The best order of 8 unequal ions in a linear harmonic trap

8 classical particles move on the x axis: 2 of kind A (charge q = 1, trap energy 0.5x²), 3 of kind B (charge q = 1, trap energy 0.5x² − 0.2x) and 3 of kind C (charge q = 4, trap energy 2x² − 2x). A pair at distance r adds qq′/r. Find the order in the ground state, and enclose its energy E₀.

Bounds, including the cost of other orders, are rounded outwards (lower ones down, upper ones up), and the closest rival's energy down and its slack up. Percentages come from the printed bounds.

In a fixed order each pair energy is convex in x′ − x, so it lies above its tangent at trial positions, a constant force qq′/r². The particles then decouple. With G the net force on one from the others and the linear term, minimizing kx²/2 − Gx, where k = q, gives E ≥ E_trial − Σ (kx − G)²/(2k) for that whole order. Take AABBBCCC at −3.42, −2.68, −2.05, −1.48, −0.93, 0, 1.38, 2.91. For each later particle, a row gives the distance, the pair energy and the force on that particle.
A₁ | 0.74, 1.35135, 1.826 | 1.37, 0.72993, 0.533 | 1.94, 0.51546, 0.266 | 2.49, 0.40161, 0.161 | 3.42, 1.16959, 0.342 | 4.8, 0.83333, 0.174 | 6.33, 0.63191, 0.1
A₂ | 0.63, 1.5873, 2.52 | 1.2, 0.83333, 0.694 | 1.75, 0.57143, 0.327 | 2.68, 1.49254, 0.557 | 4.06, 0.98522, 0.243 | 5.59, 0.71556, 0.128
B₃ | 0.57, 1.75439, 3.078 | 1.12, 0.89286, 0.797 | 2.05, 1.95122, 0.952 | 3.43, 1.16618, 0.34 | 4.96, 0.80645, 0.163
B₄ | 0.55, 1.81818, 3.306 | 1.48, 2.7027, 1.826 | 2.86, 1.3986, 0.489 | 4.39, 0.91116, 0.208
B₅ | 0.93, 4.30108, 4.625 | 2.31, 1.7316, 0.75 | 3.84, 1.04167, 0.271
C₆ | 1.38, 11.5942, 8.402 | 2.91, 5.49828, 1.889
C₇ | 1.53, 10.45752, 6.835
particle | G | kx | slack
A₁ | −3.402 | −3.42 | 0.00016
A₂ | −2.643 | −2.68 | 0.00068
B₃ | −2.077 | −2.05 | 0.00036
B₄ | −1.591 | −1.48 | 0.0062
B₅ | −0.855 | −0.93 | 0.0028
C₆ | 0.011 | 0 | 1.5×10⁻⁵
C₇ | 5.563 | 5.52 | 0.00023
C₈ | 11.594 | 11.64 | 0.00026
The rows' pair energies sum to 5.63318 + 6.18538 + 6.5711 + 6.83064 + 7.07435 + 17.09248 + 10.45752, and the trap adds 26.12530. The minimum for AABBBCCC is therefore in [85.959, 85.970].

trial for AABBBCCC | lower | upper | gap/E₀
equal spacing 0.9 from −3.95, matched to the equilibrium | 0.06 | 97 | 113%
equilibrium rounded to 0.1 | 85.11 | 86.02 | 1.1%
equilibrium rounded to 0.01 | 85.959 | 85.970 | 0.013%
equilibrium rounded to 0.001 | 85.96939 | 85.96951 | 0.00014%

The closest rival, ABABBCCC, taken at −3.41, −2.67, −2.06, −1.49, −0.93, 0, 1.38, 2.91, has the unbalanced forces −0.017, 0.027, −0.007, 0.075, −0.051, −0.017, 0.038, −0.047, so it can't go below its energy less its slack, 86.093 − 0.006 = 86.087. Certifying all 560 orders at their equilibria, in interval arithmetic, took 1.3 s. The table has the lowest 14 and the highest two.
rank | order | spacings | E, at least
1 | AABBBCCC | 0.74, 0.63, 0.57, 0.56, 0.93, 1.38, 1.53 | 85.96950
2 | ABABBCCC | 0.74, 0.61, 0.57, 0.56, 0.93, 1.38, 1.53 | 86.092
3 | ABBABCCC | 0.74, 0.61, 0.56, 0.56, 0.93, 1.38, 1.53 | 86.205
4 | BAABBCCC | 0.72, 0.61, 0.57, 0.56, 0.93, 1.38, 1.53 | 86.238
5 | AABBCCCB | 0.75, 0.64, 0.60, 0.97, 1.38, 1.45, 1.24 | 86.246
6 | ABBBACCC | 0.74, 0.61, 0.56, 0.55, 0.94, 1.38, 1.53 | 86.316
7 | BABABCCC | 0.72, 0.62, 0.56, 0.56, 0.93, 1.38, 1.53 | 86.351
8 | AABBCBCC | 0.75, 0.64, 0.59, 0.96, 0.90, 0.93, 1.52 | 86.358
9 | ABABCCCB | 0.75, 0.62, 0.60, 0.98, 1.38, 1.45, 1.25 | 86.373
10 | BABBACCC | 0.72, 0.62, 0.56, 0.55, 0.94, 1.38, 1.53 | 86.462
11 | BBAABCCC | 0.72, 0.60, 0.56, 0.56, 0.93, 1.38, 1.53 | 86.473
12 | ABABCBCC | 0.75, 0.62, 0.60, 0.96, 0.91, 0.94, 1.52 | 86.483
13 | ABBACCCB | 0.76, 0.63, 0.59, 0.98, 1.38, 1.45, 1.25 | 86.492
14 | BAABCCCB | 0.73, 0.63, 0.60, 0.98, 1.38, 1.45, 1.25 | 86.521
559 | CCCBBABA | 1.49, 1.33, 0.85, 0.52, 0.53, 0.58, 0.69 | 95.78
560 | CCCBBBAA | 1.49, 1.33, 0.85, 0.52, 0.53, 0.57, 0.69 | 95.89
The first equilibrium's energy is at most 85.96951. So 85.96950 ≤ E₀ ≤ 85.96951, and the ground state is AABBBCCC. Any other order costs at least 0.12 more, about 0.14% of E₀.